Temple's bound with a proved gap for a 10-site piece of the triangular lattice in the Hubbard model

The sites, with one orbital each, lie on a triangular grid:

     1   2
   3       4   5
 6   7   8   9
      10

The 14 nearest-neighbour bonds are 1–2, 4–5, 6–7–8–9, 1–3, 2–4, 3–6, 3–7, 4–8, 4–9, 5–9, 7–10 and 8–10. The Hamiltonian is H = −t Σ hᵢⱼ + U Σ nᵢ↑nᵢ↓, where hᵢⱼ = Σσ (c†ᵢσ cⱼσ + h.c.) hops along a bond. Here t = 1 and U = 4, so energies are in units of t.

With five electrons and total spin 1/2, this finite lattice model has 3,300 multiplets, with energies E₀ ≤ E₁ ≤ …. We bound E₀ from both sides, using only products of the Hamiltonian with vectors.

Bounds are rounded outwards: lower ones (including Temple's ρ) down, and upper ones (the mean energies) up. Differences and percentages come from the printed numbers.

Temple's inequality says that a state with mean energy m and variance σ² gives E₀ ≥ m − σ²/(ρ − m), provided that m < ρ ≤ E₁. It follows from ⟨(H − E₀)(H − ρ)⟩ ≥ 0. A Ritz value for E₁ is an upper bound, so it can't serve as ρ. But the repulsion is positive, so no level Eⱼ falls as U grows, and at U = 0 all are known. The one-electron levels are −3.0764, −2.2079, −1.4339, −0.6180, 0.3266, 0.5802, 1.2055, 1.4807, 1.6180 and 2.1252. Listing their occupations from the lowest up, the free doublets begin:

level | occupations | energy
E₀ | 221 | −12.0025
E₁ | 212 | −11.2285
E₂ | 2201 | −11.1866
E₃–E₄ | 2111 | −10.4126
E₅ | 122 | −10.3600
E₆ | 22001 | −10.2420
E₇ | 220001 | −9.9884
E₈ | 2021 | −9.6386

The free E₁ gives ρ = −11.229, but at U = 4 the best trial state has m = −10.360206, which is above it. So start from E₈ ≥ −9.639 and raise U in steps, with the start and the steps planned from the numerical low spectrum up to the final U. Eⱼ ≥ x means that at most j levels lie below x, so finding i of them in a window under x leaves at most j − i below the window, there and at all larger U. Residuals verify each value to 10⁻⁴ (0.07 s in all, without the planning).

U | known | eigenvalues found below that | conclusion
0.5 | E₈ ≥ −9.639 | −9.6671 | E₇ ≥ −9.668
0.95 | E₇ ≥ −9.668 | −9.6792, −9.8250, −9.8472, −9.9337 | E₃ ≥ −9.934
2.4 | E₃ ≥ −9.934 | −9.9737 | E₂ ≥ −9.974
2.7 | E₂ ≥ −9.974 | −9.9872 | E₁ ≥ −9.988

So ρ = −9.988 is valid at U = 4, whereas such a chain from E₆ or E₇ is estimated to end near −10.43 or −10.33. The trial states are Lanczos vectors grown from the free ground doublet, which has Σ⟨nᵢ↑nᵢ↓⟩ = 0.01607 + 0.01340 + 0.09124 + 0.11442 + 0.03302 + 0.04184 + 0.13123 + 0.07704 + 0.07134 + 0.02602 = 0.61562, and so m ≈ −12.0025 + 4×0.61562. The tridiagonal matrix begins with −9.54, −1.12, 3.33, −0.14, 0.51 on its diagonal and 2.55, 3.25, 6.40, 4.36 beside it. Lehmann's bound is Temple's for the vector of the same Krylov space that makes it highest. Widths are shares of the 0.821 that m gains in all.

Lanczos steps | m ≥ E₀ | σ² | ρ − m | Temple | width | Lehmann | width
0 | −9.539 | 6.52 | −0.449 | no bound | – | no bound | –
1 | −10.2534 | 0.763 | 0.2654 | −13.13 | 350% | −12.92 | 325%
2 | −10.313 | 0.194 | 0.325 | −10.91 | 73% | −10.79 | 58%
3 | −10.341 | 0.0745 | 0.353 | −10.56 | 27% | −10.49 | 18%
4 | −10.3504 | 0.0333 | 0.3624 | −10.443 | 11% | −10.405 | 6.7%
6 | −10.3569 | 0.0125 | 0.3689 | −10.391 | 4.2% | −10.371 | 1.7%
8 | −10.3593 | 0.00383 | 0.3713 | −10.370 | 1.3% | −10.3632 | 0.48%
10 | −10.36007 | 0.000716 | 0.37207 | −10.3620 | 0.24% | −10.36101 | 0.11%
12 | −10.360186 | 0.000111 | 0.372186 | −10.36049 | 0.037% | −10.36036 | 0.021%
15 | −10.360206 | 0.000011 | 0.372206 | −10.360236 | 0.0037% | −10.360221 | 0.0018%

Taking E₀ ≈ −10.360206, after three steps the upper bound is off by 0.019 and Temple's by 0.20. The inequality allows the admixed states to sit at ρ, 0.372 above E₀, while their typical excitation energy σ²/(m − E₀) is 0.0745/0.019 ≈ 3.9. The numerical E₁ ≈ −9.635 in place of ρ would narrow Temple's last bracket by a factor of 1.95. Temple's last bound is −10.360236, and Lehmann's best gives −10.360221 ≤ E₀ ≤ −10.360206. This doublet is nondegenerate, with the next at least 0.372206 higher.